Ising model on the Shastry–Sutherland lattice: how to share the energy among clusters

The infinite Shastry–Sutherland lattice has sites (1,−2), (−2,−1), (2,1), (−1,2), repeated with periods (6,0) and (0,6), with metric R² = x² + y². Each site has a spin σ = ±1, and H = Σ J σᵢσⱼ − Σ h σᵢ, counting each pair once, with couplings labelled by symmetry class.

class | R² | example | pairs per site
1 | 8 | (4,−1) to (2,1) | 1/2
2 | 10 | (2,1) to (−1,2) | 2
4 | 32 | (1,−2) to (5,2) | 1/2
5 | 34 | (1,−2) to (−4,1) | 2

Bound the ground-state energy per site, E₀, for (J₁, J₂, J₄, J₅, h) = (3, 1, 1, −1, 5), (−5, 4, 1, 1, 10) and (12, 1, 4, −3, 9).

With spatial averages M = ⟨σ⟩ and C = ⟨σᵢσⱼ⟩, the energy per site is E = (1/2)J₁C₁ + 2J₂C₂ + (1/2)J₄C₄ + 2J₅C₅ − hM. If a cluster's energy ε averages to E over its symmetry images, then E₀ ≥ min ε. Equal shares divide each coefficient by the number of such terms in the cluster. Optimized shares, from a linear program, move weight between terms that are congruent under the lattice's symmetries. Consistent marginals also allow differences of congruent products that are not in H, which average to zero too. Every bound is checked exactly on all states. The clusters need not be nested, and a site's letter also stands for its value.

sites | cluster | terms in M, C₁, C₂, C₄, C₅ | states up to symmetry
6 | a (−1,−4), b (1,−2), c (4,−1), d (2,1), e (5,2), f (7,4) | 6, 3, 4, 1, 4 | 30
8 | a (5,−4), b (1,−2), c (7,−2), d (4,−1), e (2,1), f (−1,2), g (5,2), k (1,4) | 8, 3, 8, 1, 4 | 84
10 | a (2,−5), b (−1,−4), c (1,−2), d (−2,−1), e (4,−1), f (2,1), g (8,1), k (5,2), l (7,4), m (4,5) | 10, 3, 12, 3, 4 | 312
12 | a (2,−5), b (−1,−4), c (−5,−2), d (1,−2), e (−2,−1), f (4,−1), g (−4,1), k (2,1), l (−1,2), m (5,2), o (1,4), p (−2,5) | 12, 4, 16, 4, 8 | 1044

The 6-site cluster can be checked by hand. The table below lists its states up to symmetry, with their sums of the terms in M, C₁, C₂, C₄, C₅, and their energies.
For (3, 1, 1, −1, 5), equal shares for (M, C₁, C₂, C₄, C₅) are (−5/6, 1/2, 1/2, 1/2, −1/2), which gives ε₁ ≥ −17/3. Adding (31/48)(a + f) − (29/48)(b + e) − (1/24)(c + d) − (5/16)(ab + ef) + (5/8)cd, which averages to 0, gives ε₁′ ≥ −7/2.
For (−5, 4, 1, 1, 10), equal shares are (−5/3, −5/6, 2, 1/2, 1/2), which gives ε₂ ≥ −46/3. Adding (5/6)(a + f) − (5/6)(c + d), which averages to 0, gives ε₂′ ≥ −12.
For (12, 1, 4, −3, 9), equal shares are (−3/2, 2, 1/2, 2, −3/2), which gives ε₃ ≥ −12. Adding (a + f) − (b + e) − (ab + ef) + 2cd, which averages to 0, gives ε₃′ ≥ −8.

abcdef | sums of its terms | 6ε₁ | 4ε₁′ | 6ε₂ | 3ε₂′ | 2ε₃ | ε₃′
++++++ | 6, 3, 4, 1, 4 | −18 | −12 | −12 | −6 | −10 | −5
+++++− | 4, 1, 4, 1, 0 | −2 | −4 | 6 | −2 | 0 | 0
++++−+ | 4, 1, 0, −1, 4 | −32 | −14 | −36 | −18 | −24 | −8
++++−− | 2, 3, 0, −1, 0 | −4 | −3 | −38 | −24 | 2 | 1
+++−++ | 4, 1, 0, 1, 0 | −14 | −14 | −42 | −16 | −4 | −6
+++−+− | 2, −1, 0, 1, 0 | −10 | −14 | −12 | −6 | −6 | −7
+++−−+ | 2, −1, 0, −1, 0 | −16 | −8 | −18 | −4 | −14 | −7
+++−−− | 0, 1, 0, −1, 0 | 0 | −5 | −8 | −4 | 0 | −4
++−−++ | 2, 3, −4, 1, −4 | 2 | 2 | −92 | −36 | 18 | 9
++−−+− | 0, 1, −4, 1, 0 | −6 | −6 | −50 | −20 | 4 | 2
++−−−+ | 0, 1, 0, −1, −4 | 12 | 16 | −20 | 0 | 12 | 10
++−−−− | −2, 3, 0, −1, 0 | 16 | 11 | 2 | 6 | 14 | 7
+−+++− | 2, −1, 0, −1, 0 | −16 | −6 | −18 | −14 | −14 | −3
+−++−+ | 2, −1, −4, 1, 4 | −34 | −8 | −48 | −24 | −22 | −3
+−++−− | 0, 1, −4, 1, 0 | −6 | 3 | −50 | −30 | 4 | 6
+−+−+− | 0, −3, 0, −1, 0 | −12 | −8 | 12 | 6 | −16 | −8
+−+−−+ | 0, −3, 0, 1, 0 | −6 | 6 | 18 | 14 | −8 | 0
+−+−−− | −2, −1, 0, 1, 0 | 10 | 9 | 28 | 14 | 6 | 3
+−−−+− | −2, −1, 0, −1, 0 | 4 | 8 | 22 | 16 | −2 | 3
+−−−−+ | −2, −1, 4, 1, −4 | 34 | 38 | 64 | 42 | 22 | 19
+−−−−− | −4, 1, 4, 1, 0 | 38 | 33 | 86 | 48 | 24 | 16
−++++− | 2, −1, 4, 1, −4 | 14 | 4 | 24 | 2 | 10 | 5
−+++−− | 0, 1, 0, −1, −4 | 12 | 5 | −20 | −20 | 12 | 6
−++−+− | 0, −3, 0, 1, 0 | −6 | −14 | 18 | 4 | −8 | −8
−++−−− | −2, −1, 0, −1, 0 | 4 | −5 | 22 | 6 | −2 | −5
−+−−+− | −2, −1, −4, 1, 4 | −14 | −14 | −8 | −4 | −10 | −5
−+−−−− | −4, 1, 0, −1, 4 | 8 | 3 | 44 | 22 | 0 | 0
−−++−− | −2, 3, −4, 1, −4 | 22 | 14 | −52 | −36 | 30 | 15
−−+−−− | −4, 1, 0, 1, 0 | 26 | 12 | 38 | 14 | 20 | 6
−−−−−− | −6, 3, 4, 1, 4 | 42 | 28 | 108 | 54 | 26 | 13

For (3, 1, 1, −1, 5), take σ = −1 only where y ≡ 4, 11 mod 12 (8-site cell). Its moments (M, C₁, C₂, C₄, C₅) are (1/2, 0, 0, 0, 1/2), so E₀ ≤ −7/2. The table gives a lowest state of each cluster under equal shares, and its lower bounds. Gaps, in brackets, are relative to the ordering energy (a uniformly random configuration’s energy minus this one’s), 7/2. Consistent marginals gain nothing over optimized shares on these clusters.

sites | lowest state | equal | optimized
6 | +−++−+ | −17/3 (62%) | −7/2
8 | +++−+++− | −4 (14%) | −7/2
10 | ++−++++−++ | −17/3 (62%) | −7/2
12 | ++++−++−++++ | −13/3 (24%) | −7/2

So E₀ = −7/2. On 6 sites equal shares pick +−++−+, which, averaged over the cluster's symmetries, gives ⟨b⟩ = −1 but ⟨a⟩ = 1, although these are congruent.

For (−5, 4, 1, 1, 10), take σ = −1 only where x ≡ 0 mod 2 (4-site cell). Its moments are (0, 1, −1, 1, −1), so E₀ ≤ −12. Gaps, in brackets, are relative to the ordering energy, 12. Consistent marginals gain nothing over optimized shares on these clusters. An entry “same” repeats the bound to its left.

sites | lowest state | equal | optimized
6 | ++−−++ | −46/3 (28%) | −12
8 | +++−−+++ | −17 (42%) | −12
10 | +−−++++−−+ | −14 (17%) | −12
12 | +−−−++++−−−+ | −12 | same

So E₀ = −12. On 6 sites equal shares pick ++−−++, which gives ⟨c⟩ = −1 but ⟨a⟩ = 1.

For (12, 1, 4, −3, 9), take σ = −1 only where y ≡ 2 mod 3 (4-site cell). Its moments are (0, −1, 0, −1, 0), so E₀ ≤ −8. Gaps, in brackets, are relative to the ordering energy, 8. Consistent marginals gain nothing over optimized shares on these clusters.

sites | lowest state | equal | optimized
6 | ++++−+ | −12 (50%) | −8
8 | +++−++−− | −39/4 (22%) | −8
10 | ++−++++−++ | −181/15 (51%) | −8
12 | +++−−++−−+++ | −11 (38%) | −8

So E₀ = −8. On 6 sites equal shares pick ++++−+, which gives ⟨cd⟩ = 1 but ⟨ab⟩ = 0.

The linear programs for the two largest clusters took 0.1 s on 10 sites and 0.5 s on 12 sites.